Is the CCSD density matrix that of any state? The phosphaethynolate ion (PCO⁻) with C–P at 3.2 Å, (8e, 8o)

The model geometry is linear, with these bond lengths in Å: C–O 1.20; C–P 1.62. From there C–P is set to 3.2 Å, the pieces moving rigidly. H is the Coulomb Hamiltonian of 8 electrons in the 8 natural orbitals of a ¹A₁ CASSCF/def2-SVP solution, with 11 inner orbitals (7 a₁, 2 b₁, 2 b₂) kept full. This finite model is defined by its integrals in double precision, and its lower bounds say nothing about the continuum.

Orbitals (C2v labels; main atomic weights; outer means beyond the valence shells):
1 (a₁): σ(C–O); C 2s 60%, O 2p 38%
2 (a₁): σ(C–O); C 2p 48%, O 2p 30%
3 (b₁), 4 (b₂): π(C–O); O 2p 74%, C 2p 25%
5 (b₁), 6 (b₂): π*(C–O); C 2p 69%, O 2p 24%
7 (a₁): σ*(C–O); C 2p 40%, O 2p 18%, C 2s 15%, non-valence 12%
8 (a₁): outer C sσ

The determinant Φ with occupations |22220000⟩ lies at −453.1058 hartree. E is H's lowest singlet eigenvalue, in millihartree (mEh) from there, and −E will be called the correlation energy. Which positivity conditions do the CCSD moments break, and does that take the CCSD energy below E?

Energy bounds are rounded outwards (lower ones down, upper ones up), and the Hartree–Fock, MP2, CCSD and CCSD(T) energies towards E. The bounds' gaps, and the percentages that follow, come from the printed numbers.

⟨H⟩ is linear in the one- and two-electron density matrices (the moments), so its minimum under conditions that every state obeys is a lower bound, here certified in interval arithmetic. The minimizing moments are called the optimum. With annihilators a, occupations n = a†a and their total N, ⟨B†B⟩ ≥ 0 for any linear combination B of monomials aa (D), a†a† (Q) or a†a (G). For aaa (T1) or a†aa (T2), the three-electron terms cancel in ⟨B†B + BB†⟩ ≥ 0. The moments are spin-invariant, and obey the sum rules ⟨X(N − 8)⟩ = ⟨XS_z⟩ = 0 for X = 1 or a†a.

Full CI (492 ¹A₁ functions) gives a state Ψ with the leading weights |22220000⟩ 0.931, |22111100⟩ 0.016, |22022000⟩ 0.011, |22200200⟩ 0.011, |21121010⟩ 0.0053, |21210110⟩ 0.0053. Ψ proves E ≤ −150.571 and is numerically exact, so a lower bound's gap to that is its own slack. MP2, CCSD (iterated from the CISD amplitudes) and CCSD(T) are floating-point values for the same H, on the restricted Hartree–Fock solution that Φ relaxes to. Its HOMO–LUMO gap is 0.86 hartree. In mEh from Φ, it lies at −1.233, MP2 at −150.310, CCSD at −146.177 and CCSD(T) at −149.561.

The CCSD moments are symmetrized matrix elements between its left (Λ) and right states. They obey the sum rules and give its energy, but since the two states differ, squares need not be positive. Like the optima, they are uncertified. In this selection, n with no arrow counts both spins, and S is an orbital's spin.
rounded mean of | Ψ | CCSD | DQG+T1+T2 | DQG
n₁ | 1.982 | 1.983 | 1.981 | 1.977
n₂ | 1.974 | 1.976 | 1.974 | 1.969
n₃, n₄ | 1.950 | 1.956 | 1.949 | 1.943
n₅, n₆ | 0.055 | 0.049 | 0.056 | 0.063
n₇ | 0.025 | 0.024 | 0.025 | 0.028
n₈ | 0.009 | 0.008 | 0.009 | 0.014
a†₅↑a†₅↓a₃↓a₃↑ | −0.105 | −0.102 | −0.107 | −0.113
a†₇↑a†₇↓a₂↓a₂↑ | −0.050 | −0.050 | −0.051 | −0.064
a†₅↑a†₅↓a₁↓a₁↑ | −0.038 | −0.036 | −0.038 | −0.060
S₃·S₅ | −0.016 | −0.015 | −0.016 | −0.015
S₂·S₇ | −0.009 | −0.008 | −0.009 | −0.009

An eigenvalue is the least value of a condition's mean square over B with coefficients of norm 1. For the CCSD moments:
condition | eigenvalue | its operator B
D | −0.00018 | 0.70 a₆↓a₅↑ − 0.70 a₆↑a₅↓ + …
Q | −0.00021 | 0.70 a†₃↑a†₄↓ − 0.70 a†₃↓a†₄↑ + …
G | −0.00021 | 0.50 a†₃↑a₆↑ − 0.50 a†₃↓a₆↓ − 0.50 a†₄↑a₅↑ + 0.50 a†₄↓a₅↓ + …
T1 | above −10⁻⁵ | –
T2 | −0.00013 | 0.34 n₄↑a₆↑ − 0.34 n₆↓a₆↑ − 0.30 a†₄↓a₆↓a₄↑ + 0.28 a†₃↑a₅↑a₄↑ + 0.25 a†₃↓a₅↑a₄↓ + …

CCSD violates D, for example on orbitals 3, 4 [π(C–O)] and 5, 6 [π*(C–O)]. Take B₁ = a₄↑a₃↑ and B₂ = a₆↑a₅↑.
rounded mean of | Ψ | CCSD
B₁†B₁ = n₃↑n₄↑ | 0.95385 | 0.95770
B₂†B₂ = n₅↑n₆↑ | 0.00389 | 0.00219
B₁†B₂ = a†₃↑a†₄↑a₆↑a₅↑ | 0.05086 | 0.04701
In the last column the cross term's size exceeds the Cauchy–Schwarz limit √(0.95770×0.00219) = 0.04580. For B = B₁ − 18B₂, ⟨B†B⟩ = 0.95770 + 324×0.00219 − 36×0.04701 = −0.02510, against 0.38325 in Ψ.

CCSD violates Q, for example on orbitals 3, 4 [π(C–O)] and 5, 6 [π*(C–O)]. Take B₁ = a†₅↑a†₆↑ and B₂ = a†₃↑a†₄↑.
rounded mean of | Ψ | CCSD
B₁†B₁ = (1−n₅↑)(1−n₆↑) = 1 − n₅↑ − n₆↑ + n₅↑n₆↑ | 0.94875 | 0.95328
B₂†B₂ = (1−n₃↑)(1−n₄↑) = 1 − n₃↑ − n₄↑ + n₃↑n₄↑ | 0.00369 | 0.00219
B₁†B₂ = a₆↑a₅↑a†₃↑a†₄↑ = a†₃↑a†₄↑a₆↑a₅↑ | 0.05086 | 0.04701
In the last column the cross term's size exceeds the Cauchy–Schwarz limit √(0.95328×0.00219) = 0.04569. For B = B₁ − 18B₂, ⟨B†B⟩ = 0.95328 + 324×0.00219 − 36×0.04701 = −0.02952, against 0.31335 in Ψ.

CCSD violates G, for example on orbitals 3, 4 [π(C–O)] and 5, 6 [π*(C–O)]. Take B₁ = a†₅↑a₄↓, B₂ = a†₆↑a₃↓ and B₃ = a†₃↑a₆↓.
rounded mean of | Ψ | CCSD
B₁†B₁ = n₄↓(1−n₅↑) = n₄↓ − n₄↓n₅↑ | 0.95405 | 0.95815
B₂†B₂ = n₃↓(1−n₆↑) = n₃↓ − n₃↓n₆↑ | 0.95405 | 0.95815
B₃†B₃ = (1−n₃↑)n₆↓ = n₆↓ − n₃↑n₆↓ | 0.00655 | 0.00485
B₁†B₂ = a†₄↓a₅↑a†₆↑a₃↓ = −a†₄↓a†₆↑a₅↑a₃↓ | −0.00165 | −0.00171
B₁†B₃ = a†₄↓a₅↑a†₃↑a₆↓ = −a†₃↑a†₄↓a₆↓a₅↑ | −0.07210 | −0.06824
B₂†B₃ = a†₃↓a₆↑a†₃↑a₆↓ = −a†₃↑a†₃↓a₆↓a₆↑ | 0.01210 | 0.01238
For B = 4B₁ − B₂ + 53B₃, the last column gives ⟨B†B⟩ = 16×0.95815 + 0.95815 + 2809×0.00485 + 8×0.00171 − 424×0.06824 − 106×0.01238 = −0.32016, against 2.77800 in Ψ.

The lower bounds L are:
conditions | L | gap over −E | seconds
DQ | −1016.061 | 575% | 0.07
DQG | −161.896 | 7.5% | 0.1
DQG+T1 | −156.470 | 3.9% | 0.3
DQG+T1+T2 | −151.346 | 0.51% | 1.7
Each comes with an identity ⟨H⟩ − L = a sum of squares, which holds for any moments that obey the sum rules. Split by condition, the certificates found give, in mEh:
certificate | moments | D | Q | G | T1 | T2 | rounding | ⟨H⟩ − L
DQ | Ψ | 428.120 | 437.370 | – | – | – | 0.000 | 865.490
DQ | CCSD | 424.183 | 445.701 | – | – | – | 0.000 | 869.884
DQG | Ψ | 0.899 | 1.259 | 9.166 | – | – | 0.001 | 11.325
DQG | CCSD | 0.789 | 1.420 | 13.510 | – | – | 0.000 | 15.719
DQG+T1 | Ψ | 0.131 | 0.630 | 3.118 | 2.019 | – | 0.001 | 5.899
DQG+T1 | CCSD | 0.082 | 0.156 | 8.030 | 2.025 | – | 0.000 | 10.293
DQG+T1+T2 | Ψ | 0.000 | 0.005 | 0.211 | 0.000 | 0.558 | 0.001 | 0.775
DQG+T1+T2 | CCSD | 0.000 | 0.006 | 1.415 | 0.000 | 3.748 | 0.000 | 5.169

CCSD is at least 4.394 mEh above E (about 2.9% of −E), although no state has its moments. CCSD(T) is at least 1.010 mEh above E (about 0.67% of −E). MP2 is at least 0.261 mEh above E (about 0.17% of −E).